The order of the low levels of HeH₄⁴⁺ (line, R = 2 bohr)

Two electrons move in the continuum around fixed nuclei: H(1), He, H(2), H(3) and H(4) lie on a line in that order, with spacing R, where R = 2. In atomic units Ĥ = h₁ + h₂ + 1/r₁₂, with h = −∇²/2 − 1/r_H(1) − 2/r_He − 1/r_H(2) − 1/r_H(3) − 1/r_H(4). Energies omit the nuclear repulsion, 2·1/2 + 2·2/2 + 2·1/4 + 2/4 + 1/6 + 2/6 + 1/8 = 4.625. The point group is C∞v, of whose rotations about the z axis only multiples of 45° are used to sort the states. Levels are numbered 1¹Σ⁺, 2¹Σ⁺, … in each sector. How much of their order can be proved?

Bounds are rounded outwards (lower ones down, upper ones up). Gaps come from the printed numbers.

The states of h below −0.84 are counted by the eigenvalues above 1 of its Birman–Schwinger kernel. Expanding that in 1925 Sturmians, with a bound on the rest, shows that eigenvalue number 25 is at most 0.986, so there are only 24: 10×σ + 5×π + 2×δ. Gaussian orbitals |i⟩ approximate those, and 4×σ + 2×π more allow for correlation. Bounds on their residuals prove h ≥ Σ eᵢ|i⟩⟨i| − 0.84(1 − P), where P projects on all 32. These are the main ones used below, with their radius about the centre of charge, their mean inverse distance from each kind of centre (which shows where they sit) and their e:

orbital | √⟨r²⟩ | ⟨1/r_H(1)⟩ | ⟨1/r_He⟩ | ⟨1/r_H(2)⟩ | ⟨1/r_H(3)⟩ | ⟨1/r_H(4)⟩ | e
1σ | 1.85 | 0.50 | 1.98 | 0.52 | 0.25 | 0.17 | −3.428
2σ | 1.73 | 0.28 | 0.50 | 1.06 | 0.64 | 0.29 | −2.384
3σ | 3.06 | 0.49 | 0.41 | 0.46 | 0.73 | 0.43 | −2.019
4σ | 3.42 | 0.80 | 0.57 | 0.43 | 0.39 | 0.32 | −1.872
1π | 2.4 | 0.36 | 0.60 | 0.47 | 0.28 | 0.18 | −1.705
5σ | 3.8 | 0.20 | 0.34 | 0.39 | 0.56 | 0.81 | −1.501
2π | 3.0 | 0.28 | 0.37 | 0.42 | 0.41 | 0.27 | −1.382

Without repulsion a configuration has its bare energy, the sum of its e. A state with an electron outside P is only known to lie above −3.428 − 0.84 = −4.268, a ceiling on every bound from these orbitals. Bazley's projection restores part of the repulsion: by Cauchy–Schwarz, 1/r₁₂ is at least the operator that is (Q r₁₂ Q)⁻¹ on a set Q of configurations and 0 elsewhere, so that replacement lowers every level. Here Q holds all 1024 products, and the true Ĥ in the same space gives upper bounds (24 s). Each gap is relative to the level's distance below the one-electron ion at −3.426.

level | leading configuration (uncertified) | its bare energy | lower | upper | gap
1¹Σ⁺ | (1σ)² 88% | −3.428 − 3.428 = −6.856 | −5.859 | −5.780 | 3.4%
1³Σ⁺ | 1σ 2σ 89% | −3.428 − 2.384 = −5.812 | −5.432 | −5.423 | 0.45%
2¹Σ⁺ | 1σ 2σ 72% | −3.428 − 2.384 = −5.812 | −5.392 | −5.372 | 1.0%
2³Σ⁺ | 1σ 3σ 73% | −3.428 − 2.019 = −5.447 | −5.107 | −5.095 | 0.72%
3¹Σ⁺ | 1σ 3σ 62% | −3.428 − 2.019 = −5.447 | −5.066 | −5.040 | 1.6%
3³Σ⁺ | 1σ 4σ 78% | −3.428 − 1.872 = −5.300 | −4.876 | −4.857 | 1.3%
4¹Σ⁺ | 1σ 4σ 58% | −3.428 − 1.872 = −5.300 | −4.812 | −4.774 | 2.8%
1³Π | 1σ 1π 83% | −3.428 − 1.705 = −5.133 | −4.676 | −4.665 | 0.89%
4³Σ⁺ | 1σ 5σ 86% | −3.428 − 1.501 = −4.929 | −4.667 | −4.652 | 1.2%
1¹Π | 1σ 1π 68% | −3.428 − 1.705 = −5.133 | −4.649 | −4.634 | 1.2%
5¹Σ⁺ | 1σ 5σ 62% | −3.428 − 1.501 = −4.929 | −4.630 | −4.591 | 3.3%
2³Π | 1σ 2π 74% | −3.428 − 1.382 = −4.810 | −4.485 | −4.473 | 1.1%

The same calculation puts every other level at −4.463 or above, so exactly 5·1 + 1·2 + 4·3 + 2·6 = 31 states lie lower, counting each level's spin and spatial degeneracy. The proved order is 1¹Σ⁺ < 1³Σ⁺ < 2¹Σ⁺ < 2³Σ⁺ < 3¹Σ⁺ < 3³Σ⁺ < 4¹Σ⁺ < {1³Π, 4³Σ⁺} < 1¹Π < 5¹Σ⁺ < 2³Π, with overlapping enclosures in braces. Repulsion puts 4³Σ⁺ below 1¹Π, although 1σ 5σ starts 0.204 above 1σ 1π.

Separate Temple–Lehmann bounds with correlated Gaussians narrow 1¹Σ⁺ to [−5.789159, −5.789016], 1³Σ⁺ to [−5.424110, −5.423616] and 1³Π to [−4.66782, −4.66643].

Where one configuration makes up at least half of both a triplet and a singlet of the same symmetry, the best of these enclosures test Hund's rule. The means are those of the pure configuration in each spin:

configuration | levels | ⟨r₁₂⟩ | ⟨1/r₁₂⟩ | singlet − triplet | lower level
1σ 2σ | 1³Σ⁺, 2¹Σ⁺ | 2.73, 2.58 | 0.430, 0.516 | [0.031616, 0.052110] | triplet
1σ 3σ | 2³Σ⁺, 3¹Σ⁺ | 3.47, 3.37 | 0.374, 0.434 | [0.029, 0.067] | triplet
1σ 4σ | 3³Σ⁺, 4¹Σ⁺ | 2.96, 2.90 | 0.427, 0.535 | [0.045, 0.102] | triplet
1σ 1π | 1³Π, 1¹Π | 2.27, 2.10 | 0.523, 0.623 | [0.01743, 0.03382] | triplet
1σ 5σ | 4³Σ⁺, 5¹Σ⁺ | 4.73, 4.70 | 0.280, 0.326 | [0.022, 0.076] | triplet